Effective mass along ∇x from the ground state's density, in a tetragonal lattice with space group P4₂22

In the infinite continuum, H = −∇² + (∇²√ρ)/√ρ has ground state √ρ, where

ρ = 1 − 0.3 C₁ + 0.25 C₂ + 0.8 C₃
C₁ = cos x + cos y
C₂ = cos x cos z − cos y cos z
C₃ = sin x sin y sin z

The coordinates are the phases of the reciprocal basis vectors, in which ∇² = ∂x² + ∂y² + 0.25∂z². For small k along ∇x the lowest band is φ|k|². Bound φ = m/m*, which is also a mean-field condensate's superfluid fraction at this density.

Bounds are rounded outwards (lower ones down, upper ones up). Percentages come from the printed numbers.

For periodic u, the state √ρ exp(iκ(x + u)) has energy κ²J, where J = ⟨ρ|∇(x + u)|²⟩ is a mean over the cell. The best u is exact to order κ², so φ = min J. Subdividing the cell proves 0.08 ≤ ρ ≤ 1.92, so φ ≥ 0.08. By Cauchy–Schwarz, any conserved current also gives a lower bound. A uniform one gives φ ≥ 1/⟨1/ρ⟩ ≥ 0.73, and straight streamlines (Leggett) the mean of each line's harmonic mean, φ ≥ 0.83. At fixed x, ρ averages to 1 − 0.3 cos x, so the best u(x) gives the harmonic mean of that, φ ≤ 0.96.

Any u has a residual r = ∇·ρ∇(x + u), and correcting it would lower J by exactly ⟨r (−∇·ρ∇)⁻¹ r⟩. Replacing ρ there by its extremes puts the minimum between J − R/0.08 and J − R/1.92, where R = ⟨r (−∇²)⁻¹ r⟩. These 17 waves are needed, with −∇²f = tf:

wave | t | mean square
f₁ = sin x | 1 | 1/2
f₂ = sin x cos z | 1.25 | 1/4
f₃ = cos x sin y sin z | 2.25 | 1/8
f₄ = sin y sin z | 1.25 | 1/4
f₅ = sin x cos y | 2 | 1/4
f₆ = sin y sin 2z | 2 | 1/4
f₇ = sin x cos y cos z | 2.25 | 1/8
f₈ = sin x cos y cos 2z | 3 | 1/8
f₉ = sin 2x | 4 | 1/2
f₁₀ = sin 2x cos z | 4.25 | 1/4
f₁₁ = sin 2x cos 2z | 5 | 1/4
f₁₂ = cos 2x sin y sin z | 5.25 | 1/8
f₁₃ = cos x sin 2y sin z | 5.25 | 1/8
f₁₄ = cos 2x sin y sin 2z | 6 | 1/8
f₁₅ = cos x sin 2y sin 2z | 6 | 1/8
f₁₆ = sin 2x cos 2y | 8 | 1/4
f₁₇ = sin 2x cos 2y cos 2z | 9 | 1/8

∇x·∇C₁ = −f₁, ∇x·∇C₂ = −f₂ and ∇x·∇C₃ = f₃. So u = 0 has r = 0.3 f₁ − 0.25 f₂ + 0.8 f₃ and R = 0.3²×(1/2)/1 + 0.25²×(1/4)/1.25 + 0.8²×(1/8)/2.25 ≈ 0.09306, giving −0.17 ≤ φ ≤ 0.96, which gains nothing from below. Next vary u in f₁, f₂ and f₃.

−∇·(C₁∇f₁) = f₅ + f₉
−∇·(C₂∇f₁) = −f₇ + f₁₀
−∇·(C₃∇f₁) = −f₁₂
−∇·(C₁∇f₂) = (5/4) f₇ + (9/8) f₁₀
−∇·(C₂∇f₂) = −(1/2) f₅ − (3/4) f₈ + (1/2) f₉ + (5/8) f₁₁
−∇·(C₃∇f₂) = (1/8) f₆ − (5/8) f₁₄
−∇·(C₁∇f₃) = (5/8) f₄ + (13/8) f₁₂ + (13/8) f₁₃
−∇·(C₂∇f₃) = (3/8) f₆ + (7/8) f₁₄ − (7/8) f₁₅
−∇·(C₃∇f₃) = (1/4) f₉ − (5/16) f₁₁ − (1/2) f₁₆ + (9/16) f₁₇

With coefficients c₁, c₂ and c₃, J = 1 − 0.3 c₁ + 0.125 c₂ − 0.2 c₃ + 0.5 c₁² + 0.3125 c₂² + 0.28125 c₃². Near its minimum, u = 0.3 f₁ − 0.2 f₂ + 0.36 f₃ has J ≈ 0.907 and
r = −0.01 f₃ + 0.0675 f₄ + 0.065 f₅ − 0.01375 f₆ − 0.0375 f₈ + 0.043 f₉ − 0.1425 f₁₀ + 0.12125 f₁₁ + 0.4155 f₁₂ + 0.1755 f₁₃ − 0.17875 f₁₄ + 0.07875 f₁₅ + 0.144 f₁₆ − 0.162 f₁₇.
Then R ≈ 0.0103 (its largest parts being 40% from f₁₂, 12% from f₁₀ and 8.8% from f₄), so 0.77 ≤ φ ≤ 0.91. The best u has the symmetry of ∇x·∇ρ, and all such waves up to a cutoff give:

symmetrized waves in u | J ≤ | φ ≥ | φ ≤ | width/(1 − φ) | time
8 with t ≤ 2.25 | 0.91 | 0.79 | 0.91 | 112% | 0.9 ms
23 with t ≤ 5 | 0.903 | 0.813 | 0.900 | 81% | 1 ms
55 with t ≤ 9 | 0.895 | 0.878 | 0.895 | 16% | 2 ms
123 with t ≤ 15.25 | 0.8936 | 0.8893 | 0.8934 | 3.8% | 2 ms
280 with t ≤ 26 | 0.89309 | 0.89222 | 0.89305 | 0.78% | 6 ms
454 with t ≤ 36.25 | 0.89300 | 0.89273 | 0.89299 | 0.24% | 11 ms

So 1.11983 ≤ m*/m ≤ 1.12016. The table's percentages take 1 − φ as 0.10701. Second order in ρ − 1 gives 1 − 0.09306, which is provably too high, by about 13% of 1 − φ. Along ∇z, φ lies in [0.983, 0.984], so that direction is lighter.

Changing the modulation gives:

ρ | second order | certified φ
1 − 0.15 C₁ + 0.125 C₂ + 0.4 C₃ | 0.977 | [0.976, 0.977]
1 + 0.25 C₂ + 0.8 C₃ | 0.952 | [0.948, 0.949]
1 − 0.3 C₁ + 0.8 C₃ | 0.919 | [0.908, 0.909]
1 − 0.3 C₁ + 0.25 C₂ | 0.943 | [0.938, 0.939]